Moment hierarchy for the spin-2 Heisenberg model on a five-coordinated hexagonal net, J = (1, 1, 1)

Spins 2 sit on an infinite five-coordinated hexagonal net. Its 3D cell has six sites (A1 to A6), and A2(−1,0,0) is A2 shifted by (−1,0,0) cells. Each cell's 15 bonds form three symmetry classes:
class 1, J₁ = 1: A1–A2(−1,0,0), A1–A3(0,1,−1), A2–A3(1,1,0), A4–A5(1,0,0), A4–A6(0,−1,−1), A5–A6(−1,−1,0) (making chains)
class 2, J₂ = 1: A1–A2, A1–A3(0,0,−1), A2–A3, A4–A5, A4–A6(0,0,−1), A5–A6 (making chains)
class 3, J₃ = 1: A1–A4, A2–A5, A3–A6 (making dimers)
H = Σ J Sᵢ·Sⱼ counts each bond once, with ħ = 1. Bound the ground-state energy per site, e.

Bounds and proved ranges are rounded outwards (lower ends down, upper ends up), and a tiny safety margin can shift even round values. Gaps and percentages come from the printed numbers.

Let c₁, c₂, c₃ be the means of ⟨S·S⟩ over each class. Then e = c₁ + c₂ + 0.5 c₃. Squares give a first bound. Their four-spin terms cancel by S×S = iS, and an unbonded pair is given its extreme S·S.
Let S be A1's spin, and L₁ the sum over A2(−1,0,0), A3(0,1,−1), L₂ the sum over A2, A3(0,0,−1) and L₃ the spin of A4. For U = −11S − 2L₁ − 2L₂ − 2L₃ + iS×(L₁ + L₂ + L₃) and V = 22 + S·(L₁ + L₂ + L₃),
  0 ≤ U†·U + V² = 1210 + 105S·L₁ + 105S·L₂ + 105S·L₃ + 10L₁² + 20L₁·L₂ + 20L₁·L₃ + 10L₂² + 20L₂·L₃ + 10L₃².
On average S·L₁ = 2c₁, S·L₂ = 2c₂, S·L₃ = c₃, L₁² ≤ 20, L₁·L₂ ≤ 16, L₁·L₃ ≤ 8, L₂² ≤ 20, L₂·L₃ ≤ 8 and L₃² = 6, so 210c₁ + 210c₂ + 105c₃ ≥ −2310.
Multiplying by 0.004762 gives e ≥ −11.00022 + R, with the remainder R = −0.00002 c₁ − 0.00002 c₂ − 0.00001 c₃. Since c₁ ≤ 4, c₂ ≤ 4 and c₃ ≤ 4, R ≥ −0.0002. So e ≥ −11.0005.

Any state bounds e from above. These repeat a unit along the given cell vectors, perhaps with commuting or disjoint gates on top, so that interval arithmetic can evaluate them on the infinite lattice.
optimized unit | repeated by | e ≤
twelve unentangled spins | (1,0,0) (0,1,0) (0,0,2) | −10 + 10⁻⁶
twelve spins with 30 commuting gates exp(−iθSᶻSᶻ), one a bond, in local axes | (1,0,0) (0,1,0) (0,0,2) | −10.5122
four 6-site clusters | (1,2,0) (1,0,0) (0,0,2) | −10.2269
four 6-site clusters joined by twelve 2-site gates | (1,2,0) (1,0,0) (0,0,2) | −10.3407

The matrix ⟨P†Q⟩ over any list of operators is positive semidefinite in every state. A ground state averaged over symmetries keeps its energy, so entries can be equated under translations and 12 point operations, and many vanish or coincide by spin symmetries and time reversal. Optimizing over the remaining entries, or moments, is a semidefinite program, whose dual certificate is verified in interval arithmetic. The list is centred on A1, with 1 included, and reach is the sum of an operator's sites' distances from the centre, in bonds. For example, with A1, A2(−1,0,0), A2 as sites 0 to 2, the matrix's real part, summed over components, includes
P \ Q | S₀ | S₁ | S₂ | iS₀×S₁ | iS₀×S₂
S₀ | 6 | c₁ | c₂ | −c₁ | −c₂
S₁ | c₁ | 6 | ⟨S₁·S₂⟩ | c₁ | 0
S₂ | c₂ | ⟨S₁·S₂⟩ | 6 | 0 | c₂
iS₀×S₁ | −c₁ | c₁ | 0 | 36 − c₁ − ⟨(S₀·S₁)²⟩ | 6⟨S₁·S₂⟩ − Re⟨(S₀·S₁)(S₀·S₂)⟩
iS₀×S₂ | −c₂ | 0 | c₂ | 6⟨S₁·S₂⟩ − Re⟨(S₀·S₁)(S₀·S₂)⟩ | 36 − c₂ − ⟨(S₀·S₂)²⟩

rung | operators added (how many) | moments | e ≥ | relative gap to −10.5122 | uncertified c₁, c₂, c₃ | seconds
1 | Sᵢ to reach 1 (6) | 9 | −15.0001 | 43% | −6.00, −6.00, −6.00 | <0.1
2 | Sᵢ to reach 2 (24) | 58 | −15.0001 | 43% | −6.00, −6.00, −6.00 | <0.1
3 | Sᵢ·Sⱼ on bonds to reach 3 (25) | 165 | −15.0001 | 43% | −6.00, −6.00, −6.00 | <0.1
4 | Sᵢ×Sⱼ on bonds to reach 3 (25) | 358 | −10.9053 | 3.7% | −4.37, −4.36, −4.36 | 0.1
5 | rank-2 SᵢSⱼ on bonds to reach 3 (25) | 358 | −10.8973 | 3.7% | −4.36, −4.36, −4.36 | 0.1
6 | products of spins two steps apart to reach 2 (84) | 1220 | −10.6862 | 1.7% | −4.26, −4.28, −4.29 | 0.9
7 | three-spin products to reach 2 (40) | 1288 | −10.6809 | 1.6% | −4.26, −4.28, −4.29 | 2
8 | Sᵢ to reach 4 (178) | 3522 | −10.6308 | 1.1% | −4.24, −4.26, −4.27 | 19
Rank 2 is the symmetric traceless part of the tensor product, and pairs two steps apart get all three products. Three-spin products live on connected triples, as Sᵢ(Sⱼ·Sₖ) and Sᵢ·(Sⱼ×Sₖ). The levels of a two-arm star require 2c₂ ≥ −10, but rungs 1, 2 and 3 have −12.00, −12.00 and −12.00. Rung 4 has −8.72.

Starting from rung 7's −10.6809, each group of operators is either dropped or extended by one shell, and the extensions' gains were used to choose rung 8:
operators | e ≥ if dropped | next reach (how many) | moments | e ≥ if extended
Sᵢ | −10.9511 | 3 (76) | 1791 | −10.6615
Sᵢ·Sⱼ on bonds | −10.7034 | 5 (95) | 2327 | −10.6803
Sᵢ×Sⱼ on bonds | −10.7648 | not run | – | –
rank-2 SᵢSⱼ on bonds | −10.6809 | not run | – | –
products of spins two steps apart | −10.8063 | not run | – | –
three-spin products | −10.6862 | 3 (120) | 2193 | −10.6682
Dropping Sᵢ costs most, 0.2702 or 160% of that rung's gap. Of the extensions that were run, that of Sᵢ gains most, 0.0194 or 11% of that rung's gap. Adding Sᵢ×Sⱼ on bonds gained 4.0948 at first, but only 0.0839 of that is lost by dropping them now.

Rung 8 raises the −11.0005 worked out above to −10.6308, with a separate certificate that isn't printed. So −10.6308 ≤ e ≤ −10.5122, which is 0.5122 to 0.6308 below the unentangled state's −10. Quantum Monte Carlo on 1296 sites at temperature 1/20 gives an uncertified −10.5801 ± 0.0017, 43% of the way from the lower bound to the upper. Minimizing and maximizing a mean under rung 7 and e ≤ −10.5122 bounds it too.
symmetry-averaged mean | rung 8, uncertified | best trial state | proved range
c₁ | −4.239 | −4.205 | −4.537 to −3.835
c₂ | −4.256 | −4.205 | −4.547 to −3.868
c₃ | −4.271 | −4.205 | −4.775 to −3.659
S·S on A1–A5 (2 steps) | 3.852 | not run | 3.395 to 3.997
S·S on A1–A3 (2 steps) | 3.791 | not run | 3.270 to 3.996
S·S on A1–A4(−1,0,0) (3 steps) | −3.790 | not run | −4.342 to −3.059
S·S on A1–A6 (3 steps) | −3.785 | not run | not run
S·S on A1–A5(0,1,0) (4 steps) | 3.762 | not run | not run

At other values of the spin S, rung 7 and a state with commuting gates, its repeating unit and angles chosen afresh for each row, give these bounds, beside the rung's uncertified means, all divided by S²:
S | e/S² ≥ | e/S² ≤ | relative gap | c₁ | c₂ | c₃ | S·S on A1–A5
1/2 | −3.2588 | −3.0468 | 7.0% | −1.28 | −1.31 | −1.33 | 0.87
1 | −2.8548 | −2.7620 | 3.4% | −1.13 | −1.14 | −1.15 | 0.94
3/2 | −2.7303 | −2.6720 | 2.2% | −1.09 | −1.09 | −1.10 | 0.96
5/2 | −2.6350 | −2.6019 | 1.3% | −1.05 | −1.05 | −1.06 | 0.97
3 | −2.6119 | −2.5847 | 1.1% | −1.04 | −1.05 | −1.05 | 0.98